Ternary alloy on the chain: how to share the energy among clusters

The infinite chain has a site at every integer x, and R is the distance between two sites. Each site holds an atom X, Y or Z. An X or Y has the energy −μ, and a pair of them has V, labelled by its symmetry class and species. Z has no energy.

class | R² | example | pairs per site
1 | 1 | 0 to 1 | 1

Bound the ground-state energy per site, E₀, for (V₁_XX, V₁_YY, V₁_XY, μ_X, μ_Y) = (8, 4, 2, 1, 6), (8, 2, 4, 5, 4) and (6, 1, −4, 1, 3).

With θ and P the fractions of sites and of ordered pairs that hold those species, the energy per site is E = V₁_XX P₁_XX + V₁_YY P₁_YY + 2V₁_XY P₁_XY − μ_X θ_X − μ_Y θ_Y. If a cluster's energy ε averages to E over its symmetry images, then E₀ ≥ min ε. Equal shares divide each coefficient by the number of such terms in the cluster. Optimized shares, from a linear program, move weight between terms that are congruent under the lattice's symmetries. Consistent marginals also allow differences of congruent products that are not in H, which average to zero too. Every bound is checked exactly on all states. The clusters need not be nested, and a site's letter also stands for its value.

sites | cluster | terms in θ_X, θ_Y, P₁_XX, P₁_YY, P₁_XY | states up to symmetry
2 | a at 0, b at 1 | 2, 2, 1, 1, 2 | 6
3 | a at 0, b at 1, c at 2 | 3, 3, 2, 2, 4 | 18
4 | a at −1, b at 0, c at 1, d at 2 | 4, 4, 3, 3, 6 | 45
5 | a at −1, b at 0, c at 1, d at 2, e at 3 | 5, 5, 4, 4, 8 | 135

The 2-site cluster can be checked by hand. The table below lists its states up to symmetry, with their sums of the terms in θ_X, θ_Y, P₁_XX, P₁_YY, P₁_XY, and their energies.
For (8, 4, 2, 1, 6), equal shares for (θ_X, θ_Y, P₁_XX, P₁_YY, P₁_XY) are (−1/2, −3, 8, 4, 2), which gives ε₁ ≥ −3.
For (8, 2, 4, 5, 4), equal shares are (−5/2, −2, 8, 2, 4), which gives ε₂ ≥ −5/2.
For (6, 1, −4, 1, 3), equal shares are (−1/2, −3/2, 6, 1, −4), which gives ε₃ ≥ −6.

ab | sums of its terms | 2ε₁ | 2ε₂ | 2ε₃
ZZ | 0, 0, 0, 0, 0 | 0 | 0 | 0
ZX | 1, 0, 0, 0, 0 | −1 | −5 | −1
ZY | 0, 1, 0, 0, 0 | −6 | −4 | −3
XX | 2, 0, 1, 0, 0 | 14 | 6 | 10
XY | 1, 1, 0, 0, 1 | −3 | −1 | −12
YY | 0, 2, 0, 1, 0 | −4 | −4 | −4

For (8, 4, 2, 1, 6), take species Y where x ≡ 0 mod 2; otherwise species Z (2-site cell). Its moments (θ_X, θ_Y, P₁_XX, P₁_YY, P₁_XY) are (0, 1/2, 0, 0, 0), so E₀ ≤ −3. The table gives a lowest state of each cluster under equal shares, and its lower bounds. Gaps, in brackets, are relative to the ordering energy (a uniformly random configuration’s energy minus this one’s), −5/9 + 3 = 22/9. Consistent marginals gain nothing over optimized shares on these clusters. An entry “same” repeats the bound to its left.

sites | lowest state | equal | optimized
2 | ZY | −3 | same
3 | YZY | −4 (41%) | −3
4 | YZYY | −19/6 (6.8%) | −3
5 | YZYZY | −18/5 (25%) | −3

So E₀ = −3. On 3 sites equal shares pick YZY, which, averaged over the cluster's symmetries, gives ⟨bʸ⟩ = 0 but ⟨aʸ⟩ = 1 (aˣ is 1 if a holds X, and otherwise 0), although these are congruent.

For (8, 2, 4, 5, 4), take species X where x ≡ 0 mod 2; otherwise species Z (2-site cell). Its moments are (1/2, 0, 0, 0, 0), so E₀ ≤ −5/2. Gaps, in brackets, are relative to the ordering energy, −1 + 5/2 = 3/2. Consistent marginals gain nothing over optimized shares on these clusters.

sites | lowest state | equal | optimized
2 | ZX | −5/2 | same
3 | XZX | −10/3 (56%) | −5/2
4 | XZYY | −31/12 (5.6%) | −5/2
5 | XZXZX | −3 (33%) | −5/2

So E₀ = −5/2. On 3 sites equal shares pick XZX, which gives ⟨bˣ⟩ = 0 but ⟨aˣ⟩ = 1.

For (6, 1, −4, 1, 3), take species Y where x ≡ 0 mod 2; otherwise species X (2-site cell). Its moments are (1/2, 1/2, 0, 0, 1/2), so E₀ ≤ −6. Gaps, in brackets, are relative to the ordering energy, −13/9 + 6 = 41/9. Consistent marginals gain nothing over optimized shares on these clusters.

sites | lowest state | equal | optimized
2 | XY | −6 | same
3 | YXY | −19/3 (7.3%) | −6
4 | XYXY | −6 | same
5 | YXYXY | −31/5 (4.4%) | −6

So E₀ = −6. On 3 sites equal shares pick YXY, which gives ⟨aˣbʸ⟩ = 0 but ⟨aʸbˣ⟩ = 1.

The linear programs for the two largest clusters took 0.05 s on 4 sites and 0.06 s on 5 sites.